Temple's bound with a proved gap for a 12-site piece of the triangular lattice in the Hubbard model

The sites, with one orbital each, lie on a triangular grid:

     1
   2   3   4       5
 6   7   8   9  10
      11      12

The 19 nearest-neighbour bonds are 1–2–3–4, 6–7–8–9–10, 1–3, 2–6, 2–7, 3–7, 3–8, 4–8, 4–9, 5–10, 7–11, 8–11, 9–12 and 10–12. The Hamiltonian is H = −Σ tᵢⱼhᵢⱼ + U Σ nᵢ↑nᵢ↓, where hᵢⱼ = Σσ (c†ᵢσ cⱼσ + h.c.) hops along a bond. The hopping tᵢⱼ is −2 on 10–12, and −1 on the other bonds, with U = 2.

With four electrons and total spin 0, this finite lattice model has 1,716 multiplets, with energies E₀ ≤ E₁ ≤ …. We bound E₀ from both sides, using only products of the Hamiltonian with vectors.

Bounds are rounded outwards: lower ones (including Temple's ρ) down, and upper ones (the mean energies) up. Differences and percentages come from the printed numbers.

Temple's inequality says that a state with mean energy m and variance σ² gives E₀ ≥ m − σ²/(ρ − m), provided that m < ρ ≤ E₁. It follows from ⟨(H − E₀)(H − ρ)⟩ ≥ 0. A Ritz value for E₁ is an upper bound, so it can't serve as ρ. But the repulsion is positive, so no level Eⱼ falls as U grows, and at U = 0 all are known. The one-electron levels are −2.2466, −2.1251, −1.8247, −1.4384, −1.2524, −0.7504, 0, 0.2461, 1.0413, 1.6005, 2.9167 and 3.8331. Listing their occupations from the lowest up, the free singlets begin:

level | occupations | energy
E₀ | 22 | −8.7434
E₁ | 211 | −8.4430
E₂ | 121 | −8.3215
E₃ | 202 | −8.1426
E₄ | 2101 | −8.0567
E₅ | 112 | −8.0211
E₆ | 1201 | −7.9352
E₇ | 022 | −7.8996
E₈ | 21001 | −7.8707
E₉ | 2011 | −7.7563
E₁₀ | 12001 | −7.7492
E₁₁–E₁₂ | 1111 | −7.6348
E₁₃ | 20101 | −7.5703
E₁₄ | 0211 | −7.5133
E₁₅–E₁₆ | 11101 | −7.4488

The free E₁ gives ρ = −8.444, but at U = 2 the best trial state has m = −7.9431488, which is above it. So start from E₁₅ ≥ −7.449 and raise U in steps, with the start and the steps planned from the numerical low spectrum up to the final U. Eⱼ ≥ x means that at most j levels lie below x, so finding i of them in a window under x leaves at most j − i below the window, there and at all larger U. Residuals verify each value to 10⁻⁴ (0.1 s in all, without the planning).

U | known | eigenvalues found below that | conclusion
0.1 | E₁₅ ≥ −7.449 | −7.4651, −7.5149 | E₁₃ ≥ −7.515
0.3 | E₁₃ ≥ −7.515 | −7.5290 | E₁₂ ≥ −7.530
0.45 | E₁₂ ≥ −7.530 | −7.5391, −7.5600, −7.5812, −7.6409, −7.6534 | E₇ ≥ −7.654
0.7 | E₇ ≥ −7.654 | −7.6782, −7.7201 | E₅ ≥ −7.721
1 | E₅ ≥ −7.721 | −7.7303 | E₄ ≥ −7.731
1.2 | E₄ ≥ −7.731 | −7.7404 | E₃ ≥ −7.741
1.4 | E₃ ≥ −7.741 | −7.7454 | E₂ ≥ −7.746
2 | E₂ ≥ −7.746 | −7.7812 | E₁ ≥ −7.782

So ρ = −7.782 is valid at U = 2, whereas such a chain from E₁₃ or E₁₄ is estimated to end near −7.95 or −7.93. The trial states are Lanczos vectors grown from the free ground singlet, which has Σ⟨nᵢ↑nᵢ↓⟩ = 2×0.002 + 0.0002 + 0.130 + 2×0.011 + 0.010 + 2×0.007 + 0.021 + 0.268 + 0.155 ≈ 0.624, and so m ≈ −8.7434 + 2×0.624. The tridiagonal matrix begins with −7.50, −0.08, −0.31, 5.18, 4.35 on its diagonal and 1.25, 3.35, 4.56, 6.56 beside it. Lehmann's bound is Temple's for the vector of the same Krylov space that makes it highest. Widths are shares of the 0.448 that m gains in all.

Lanczos steps | m ≥ E₀ | σ² | ρ − m | Temple | width | Lehmann | width
0 | −7.495 | 1.57 | −0.287 | no bound | – | no bound | –
1 | −7.701 | 0.295 | −0.081 | no bound | – | no bound | –
2 | −7.750 | 0.165 | −0.032 | no bound | – | no bound | –
3 | −7.767 | 0.0771 | −0.015 | no bound | – | no bound | –
4 | −7.777 | 0.0385 | −0.005 | no bound | – | no bound | –
6 | −7.78588 | 0.0168 | 0.00388 | −12.2 | 985% | −10.30 | 561%
8 | −7.79107 | 0.0133 | 0.00907 | −9.26 | 328% | −8.29 | 111%
10 | −7.7963 | 0.0172 | 0.0143 | −9.00 | 269% | −8.02 | 50%
12 | −7.810884 | 0.0950 | 0.028884 | −11.1 | 734% | −7.97 | 36%
15 | −7.917 | 0.0729 | 0.135 | −8.46 | 121% | −7.953 | 8.0%
20 | −7.9409 | 0.00448 | 0.1589 | −7.970 | 6.5% | −7.9457 | 1.1%
25 | −7.94291 | 0.000629 | 0.16091 | −7.9469 | 0.89% | −7.94366 | 0.17%
30 | −7.943129 | 0.000038 | 0.161129 | −7.94337 | 0.054% | −7.943207 | 0.017%
40 | −7.9431488 | 0.00000055 | 0.1611488 | −7.943153 | 0.00094% | −7.943150 | 0.00027%

Taking E₀ ≈ −7.9431488, after 20 steps the upper bound is off by 0.0022 and Temple's by 0.027. The inequality allows the admixed states to sit at ρ, 0.161 above E₀, while their typical excitation energy σ²/(m − E₀) is 0.00448/0.0022 ≈ 2.0. Temple's last bound is −7.943153, and Lehmann's best gives −7.943150 ≤ E₀ ≤ −7.9431488. This singlet is nondegenerate, with the next at least 0.1611488 higher.